Contact forces on a line: energy bounds for AAAAABB with masses 1 : 2

Particles on a continuous line, at zero total momentum, have H = Σpᵢ²/2mᵢ − Σgᵢⱼ δ(xᵢ − xⱼ), with ħ = 1, masses m_A = 1 and m_B = 2, and couplings g_AA = −1, g_AB = 3 and g_BB = 0. Like particles are bosons. Bound the bottom E of the spectrum of AAAAABB, and test its stability.

Bounds given as decimals are rounded outwards (lower ones down, upper ones up), and decimal values of ε down. Percentages come from the printed numbers.

Pairs. If the kinetic energy is shared out as Σaᵢⱼpᵢⱼ², with pᵢⱼ conjugate to xᵢ − xⱼ, each attractive pair contributes at least −g²/4a. With μ the reduced mass, the naive a = 1/(12μ) drops the pairs' overall motion, and Hall and Post's a = (mᵢ + mⱼ)/(2μΣm) does not. Their optimized version also mixes spectators' momenta into each pᵢⱼ (particles are numbered alphabetically). Percentages are gaps to the best upper bound, relative to its size.
The attractive pairs AB get a = 1/8 and E ≥ 10 × (−18) = −180 (551%), or a = 1/4 and E ≥ 10 × (−9) = −90 (226%). With p₁₆ = (p₁ − p₆)/2 − (145/568)(p₂ + p₃ + p₄ + p₅) − (23/142)p₇, the shares can be a = 0.4375, rounded down, and E ≥ −51.43 (86%).

Orderings. Cut space into the orderings of the particles, and split each contact's g into shares y and y′ for the two orderings that meet there. In one ordering, give the particles numbers u that step up by y from left to right. Completing the squares |∂ᵢΨ + 2mᵢuᵢΨ|², with Σmu shifted to 0, absorbs those shares and leaves the energy ε = −2[Σmu² − (Σmu)²/Σm], so E ≥ min ε. One choice is y = g/2. Another is Barta's, 2mᵢuᵢ = −∂ᵢ ln ψ for ψ = exp(−Σκᵢⱼ|xᵢ − xⱼ|) with κ = μg, and then ε is ψ's local energy. Mirror images are counted together.
Here κ = −1/2 (AA), 2 (AB) and 0 (BB).
ordering | ε for y = g/2 | 2mu from ψ | its ε
AAAAABB | −55/9 | −2, −3, −4, −5, −6, 10, 10 | −95
AAAABAB | −43 | −2, −3, −4, −5, 6, −2, 10 | −63
AAAABBA | −11 | −2, −3, −4, −5, 6, 6, 2 | −47
AAABAAB | −34 | −2, −3, −4, 2, −1, −2, 10 | −43
AAABABA | −70 | −2, −3, −4, 2, −1, 6, 2 | −27
AAABBAA | −121/9 | −2, −3, −4, 2, 2, 3, 2 | −23
AABAAAB | −25 | −2, −3, −2, 0, −1, −2, 10 | −35
AABAABA | −52 | −2, −3, −2, 0, −1, 6, 2 | −19
AABABAA | −79 | −2, −3, −2, 0, 2, 3, 2 | −15
ABAAAAB | −16 | −2, −6, 1, 0, −1, −2, 10 | −39
ABAAABA | −34 | −2, −6, 1, 0, −1, 6, 2 | −23
BAAAAAB | −7 | −10, 2, 1, 0, −1, −2, 10 | −55
Halving is limited by AABABAA, where u = (0, −1/2, 1, 5/2, 4, 11/2, 5) and E ≥ −2[383/4 − (45/2)²/9] = −79 (186%). Barta's choice is limited by AAAAABB, and gives E ≥ −95 (244%).

Best shares. Maximizing min ε, with y + y′ ≥ g at each contact, is a convex problem, whose solution is rounded here. The last column compares its multipliers with the orderings' probabilities in the best one-term trial state, each rounded so that they add up to 1.
ordering | y | ε | probability
AAAAABB | −0.5, −0.5, −0.5, −0.5, 3.34, 0 | −29.34 | 0.048 / 0.016
AAAABAB | −0.5, −0.5, −0.5, 2.38, −0.34, 1.83 | −29.53 | 0.064 / 0.030
AAAABBA | −0.5, −0.5, −0.5, 2.88, 0, 1.17 | −29.53 | 0.124 / 0.094
AAABAAB | −0.5, −0.5, 1.57, 0.62, −0.5, 2.21 | −29.32 | 0.069 / 0.048
AAABABA | −0.5, −0.5, 1.91, 0.12, 1.23, 0.79 | −29.29 | 0.140 / 0.150
AAABBAA | −0.5, −0.5, 2.34, 0, 1.77, −0.5 | −29.44 | 0.180 / 0.213
AABAAAB | −0.5, 0.88, 1.43, −0.5, −0.5, 2.46 | −29.57 | 0.061 / 0.054
AABAABA | −0.5, 1.09, 1.09, −0.5, 1.62, 0.54 | −29.39 | 0.129 / 0.170
AABABAA | −0.5, 1.38, 0.66, 0.66, 1.38, −0.5 | −29.62 | 0.087 / 0.121
ABAAAAB | 0.25, 2.12, −0.5, −0.5, −0.5, 2.63 | −29.32 | 0.042 / 0.038
ABAAABA | 0.37, 1.91, −0.5, −0.5, 1.91, 0.37 | −29.58 | 0.046 / 0.060
BAAAAAB | 2.75, −0.5, −0.5, −0.5, −0.5, 2.75 | −29.50 | 0.010 / 0.006
So E ≥ −29.62, and with six decimals in y, E ≥ −29.44 (6.6%, 0.1 s).

Upper bounds. The state exp(−Σ c × gap between neighbours) is continuous if each rate c depends only on the two groups that the gap separates, and an ordering then has weight Π1/c, as does its mirror image.
Barta's ψ has c = 2 (A|AAAABB), 10 (B|AAAAAB), 5 (AA|AAABB), 8 (AB|AAAAB), 20 (BB|AAAAA), 9 (AAA|AABB), 7 (AAB|AAAB) and 14 (ABB|AAAA), and the weighted mean of its ε gives E ≤ −25.98. Rates (2.8, 8.8, 5.9, 8.4, 16, 9.3, 8.2, 13) give −27.37, and a sum of six such terms gives −27.63 (6.0 s).

Result. The same method bounds the fragments, whose energies are the break-up thresholds. For the whole cluster, −29.44 ≤ E ≤ −27.63. The thresholds obey E(AAAABB) ≥ −25.12, E(AAABB) + E(AA) ≥ −19.88, E(AABB) + E(AAA) ≥ −13.74 and E(AAAB) + E(AAB) ≥ −12.46, and the rest are no lower than the last, so AAAAABB is stable by at least 2.5.